Bounds on the magnetization of the extended Hubbard model on the frustrated diamond chain at n = 1

Spin-½ electrons move on an infinite one-dimensional lattice with sites A, B and C in each cell. Each cell's bonds, with the far end's cell offset in brackets, are of two types:
  α (sides): A–B, A–C, B–A(1), C–A(1), with t = 1, V = 0.5
  β (short diagonals): B–C, with t = 0.3, V = 0.15
Coordination numbers are 4 for A, and 3 for B and C.

  H = Σ_bonds [−t T_ij + V q_i q_j] + Σ_sites (U/2) q_i²,

with T_ij = Σ_σ (c†_iσ c_jσ + h.c.) and q_i = n_i − 1. Here U = 10. There is n = 1 electron per site. Let m be twice the total Sᶻ per site, and e(m) the lowest energy per site at that m. How large can m be in a ground state, with and without a field term −b m?

Bounds are rounded outwards (lower ones down, upper ones up), the lines' intercepts down and trial values Φ up. Percentages come from the printed numbers, and the percentage of saturation is rounded up.

Lower bounds come from Anderson's argument. In a symmetry-averaged state equivalent terms have equal means, so one cell of H − μ Σ q_i − 2bSᶻ has the same mean as any cluster operator h with the same total coefficient for each type of term. That mean is at least the lowest level of h over all particle numbers. The equivalent sites are B ~ C. The coefficients are optimized on the sites A0 B0 C0 A1, and then on A0 B0 C0 A1 B1 C1 A2 B2, in 12 s a point. Sites are named by position, so B1 is site B of cell 1. Upper bounds are from matrix-product states of bond dimension up to 56. The gap between the two is given relative to the energy 0.3206 that the lowest trial state gains over uncorrelated sites, filled at random so as to minimize just the on-site terms. These have energy 0.

At m = 1/9, with sites numbered from 1 as listed, the coefficients on four sites, at μ = −0.6 and b = 0.11, round to
  h = −4(T_12 + T_13 + T_24 + T_34)/4 − 0.3 T_23 + 5(q_1² + q_4²)/2 + 10(q_2² + q_3²)/2 + 2(q_1 q_2 + q_1 q_3 + q_2 q_4 + q_3 q_4)/4 + 0.15 q_2 q_3 + 0.6(q_1 + q_4)/2 + 1.2(q_2 + q_3)/2 − 0.22(Sᶻ_1 + Sᶻ_4)/2 − 0.44(Sᶻ_2 + Sᶻ_3)/2.
With 0, 1, 2, … electrons the lowest levels are about 15.35, 8.33, 2.74, 0.25, −1.481, 0.85, 4.39, 11.33, 18.95. The proved minimum gives e ≥ [−1.4807 + 0.11 × 1/3]/3 ≥ −0.4814.

At m = 7/9, the coefficients on four sites, at μ = −0.6 and b = 0.83, round to
  h = −4(T_12 + T_13 + T_24 + T_34)/4 − 0.3 T_23 + 5(q_1² + q_4²)/2 + 10(q_2² + q_3²)/2 + 2(q_1 q_2 + q_1 q_3 + q_2 q_4 + q_3 q_4)/4 + 0.15 q_2 q_3 + 0.6(q_1 + q_4)/2 + 1.2(q_2 + q_3)/2 − 1.66(Sᶻ_1 + Sᶻ_4)/2 − 3.32(Sᶻ_2 + Sᶻ_3)/2.
The levels are about 15.35, 7.68, 1.82, −0.89, −2.492, −0.29, 3.02, 10.68, 18.95. The proved minimum gives e ≥ [−2.4921 + 0.83 × 7/3]/3 ≥ −0.1852. A separate certificate, not shown, has less rounded coefficients, and its own minimum over all particle numbers gives −0.1849.

The table's other lower bounds, including all those on 8 sites, come from separate certificates that are not shown. Unless stated otherwise, what follows uses the better lower bound in each row. Full polarization is m = 1. Each certificate holds at every m, as a line of slope b below e(m).
m | lower bound, 4 sites | lower bound, 8 sites | upper bound | gap | the better bound's line
0 | −0.4869 | −0.3374 | −0.3202 | 5.4% | −0.3374
1/9 | −0.4814 | −0.3375 | −0.3203 | 5.4% | −0.3375
1/3 | −0.4285 | −0.3272 | −0.3206 | 2.1% | −0.3999 + 0.218m
5/9 | −0.3633 | −0.2578 | −0.2466 | 3.5% | −0.514 + 0.461m
2/3 | −0.2774 | −0.2029 | −0.1955 | 2.3% | −0.5523 + 0.524m
7/9 | −0.1849 | −0.1407 | −0.1352 | 1.7% | −0.6331 + 0.633m
The fully polarized state is a single product state, with e(1) = 0 exactly.

Without a field, no line may lie above a trial energy at the ground state's m. Here the state with m = 1/3 reaches −0.3206, so m ≤ (−0.3206 + 0.3999)/0.218 ≤ 0.37. That is 37% of saturation at most. By convexity and spin reversal e(0) is the minimum, so full polarization costs at least 0.0000 + 0.3206 = 0.3206 and at most 0.0000 + 0.3374 = 0.3374 per site. To beat the state with m = 7/9, saturation needs b ≥ (0.0000 + 0.1352)/(2/9) ≥ 0.608.

In a field, m minimizes e − bm. A line a + sm and a trial value Φ of e − bm then require a + (s − b)m ≤ Φ.
  At b = 0.1 the state with m = 1/3 reaches −0.3539, so m ≥ (−0.3539 + 0.3374)/(0 − 0.1) ≥ 0.16 and m ≤ (−0.3539 + 0.3999)/(0.218 − 0.1) ≤ 0.39.
  At b = 0.3 the state with m = 1/3 reaches −0.4206, so m ≥ (−0.4206 + 0.3374)/(0 − 0.3) ≥ 0.27 and m ≤ (−0.4206 + 0.5140)/(0.461 − 0.3) ≤ 0.59.
  At b = 0.4 the state with m = 5/9 reaches −0.4688, so m ≥ (−0.4688 + 0.3999)/(0.218 − 0.4) ≥ 0.37 and m ≤ (−0.4688 + 0.5523)/(0.524 − 0.4) ≤ 0.68.
  At b = 0.5 the state with m = 2/3 reaches −0.5288, so m ≥ (−0.5288 + 0.3999)/(0.218 − 0.5) ≥ 0.45 and m ≤ (−0.5288 + 0.6331)/(0.633 − 0.5) ≤ 0.79.

Convexity also brackets the field that holds a given m between chords (lower limits under 0.01 are left out):
  m = 1/9: b ≤ (−0.3206 + 0.3375)/(2/9) ≤ 0.08
  m = 1/3: b ≤ (−0.2466 + 0.3272)/(2/9) ≤ 0.37
  m = 5/9: b ≥ (−0.2578 + 0.3206)/(2/9) ≥ 0.28 and b ≤ (−0.1352 + 0.2578)/(2/9) ≤ 0.56
  m = 2/3: b ≥ (−0.2029 + 0.2466)/(1/9) ≥ 0.39 and b ≤ (0.0000 + 0.2029)/(1/3) ≤ 0.61
  m = 7/9: b ≥ (−0.1407 + 0.1955)/(1/9) ≥ 0.49 and b ≤ (0.0000 + 0.1407)/(2/9) ≤ 0.64